Thermal magnetization of the spin-½ Heisenberg ferromagnet in a field on the comb at T = 4

The infinite comb has sites A and B in each cell (x). With a bare letter meaning cell 0, the bonds of type 1 are the translates of A–A(1); those of type 2 are the translates of A–B. Each site has Pauli matrices σ = (X, Y, Z), and H is the sum of −σᵢ·σⱼ over bonds of type 1, −(1/2) σᵢ·σⱼ over bonds of type 2 and −Zᵢ over sites. Bound ⟨Z₁⟩, where spin 1 is on A, in any equilibrium state at temperature T = 4 that has all of H's symmetries.

Bounds are rounded outwards (lower ones down, upper ones up), unless marked "about". Gaps come from the printed numbers.

In equilibrium no local operator a can lower the free energy, which gives the energy–entropy balance ⟨a†[H,a]⟩/T ≥ ⟨a†a⟩ ln(⟨a†a⟩/⟨aa†⟩). The right side is convex, and so at least its tangent (1 + t)⟨a†a⟩ − c⟨aa†⟩ whenever c ≥ eᵗ.

Number the nearby sites 2 = A(1), 3 = A(−1), 4 = B, 5 = A(2), 6 = B(1). Then [H, X₁] = 2iZ₁Y₂ + 2iZ₁Y₃ − 2iY₁Z₂ − 2iY₁Z₃ + iZ₁Y₄ − iY₁Z₄ − 2iY₁ and [H, Z₁] = 2iY₁X₂ + 2iY₁X₃ − 2iX₁Y₂ − 2iX₁Y₃ + iY₁X₄ − iX₁Y₄, and so on. Symmetry, with complex conjugation, reduces the averages needed below to m₁ = ⟨Z₁⟩, m₂ = ⟨X₁X₂⟩, m₃ = ⟨Z₁Z₂⟩, m₄ = ⟨X₁X₄⟩, m₅ = ⟨Z₁Z₄⟩, m₆ = ⟨Z₄⟩, m₇ = ⟨Z₂Z₃⟩ and m₈ = ⟨Z₂Z₄⟩. Each inequality is scaled to whole numbers.

For a lower bound:
a = X₂ + iY₂ has ⟨a†a⟩ = 2 − 2m₁, ⟨aa†⟩ = 2 + 2m₁ and ⟨a†[H,a]⟩ = −4 − 4m₁ + 8m₂ + 8m₃ + 2m₄ + 2m₅ − 2m₆, and with t = 1/2, c = 5/3 gives −4 + 32m₁ + 12m₂ + 12m₃ + 3m₄ + 3m₅ − 3m₆ ≥ 0.
a = X₂ − X₁ + iY₁Z₂ − iZ₁Y₂ has ⟨a†a⟩ = 4 + 4m₃, ⟨aa†⟩ = 4 − 8m₂ − 4m₃ and ⟨a†[H,a]⟩ = 16 + 16m₁ + 16m₂ + 24m₃ + 8m₄ + 4m₅ + 8m₇ + 4m₈, and with t = 3/2, c = 9/2 gives 12 + 4m₁ − 32m₂ − 22m₃ + 2m₄ + m₅ + 2m₇ + m₈ ≥ 0.
The positive operator (1 − X₁X₄)(1 − Y₁Y₄) gives 1 − 2m₄ − m₅ ≥ 0.
Added with weights 8, 3, 15, these make 19 + 268m₁ + 30m₃ + 12m₅ − 24m₆ + 6m₇ + 3m₈ ≥ 0. As no m exceeds 1 in size, m₁ ≥ −47/134, about −0.351.

For an upper bound:
a = X₂ − iY₂ has ⟨a†a⟩ = 2 + 2m₁, ⟨aa†⟩ = 2 − 2m₁ and ⟨a†[H,a]⟩ = 4 + 12m₁ + 8m₂ + 8m₃ + 2m₄ + 2m₅ + 2m₆, and with t = 2, c = 15/2 gives 20 − 36m₁ + 4m₂ + 4m₃ + m₄ + m₅ + m₆ ≥ 0.
The positive operator (1 − X₁X₃)(1 − Y₁Y₃) gives 1 − 2m₂ − m₃ ≥ 0.
The positive operator (1 − X₁X₄)(1 − Y₁Y₄) gives 1 − 2m₄ − m₅ ≥ 0.
Added with weights 2, 4, 1, these make 45 − 72m₁ + 4m₃ + m₅ + 2m₆ ≥ 0. As no m exceeds 1 in size, m₁ ≤ 13/18, about 0.722.

Imposing this for every a on k connected sites, at 12 equally spaced t up to ±1.375, with stationarity and positive density matrices on k + 1 sites, is a semidefinite program. Gaps are relative to a 14-site cluster's uncertified 0.38.
k | shapes of k sites | unknown averages | m₁ ≥ | m₁ ≤ | gap | time
1 | 2 | 6 | −0.293 | 0.694 | 260% | 0.4 s
2 | 2 | 17 | 0.131 | 0.561 | 113% | 0.3 s
3 | 2 | 79 | 0.248 | 0.492 | 64% | 3 s

At k = 3, the range is [−1.000, 1.000] without the balance inequalities, [0.237, 0.909] with only the negative t, [0.171, 0.492] with only the positive t, and [0.245, 0.512] with four t up to ±1.125. Leaving out stationarity gives [0.245, 0.492]. At other temperatures, with the t spaced to suit, it is [0.063, 0.082] at T = 16, [0.126, 0.201] at T = 8, [0.491, 0.857] at T = 2 and [0.810, 0.987] at T = 1.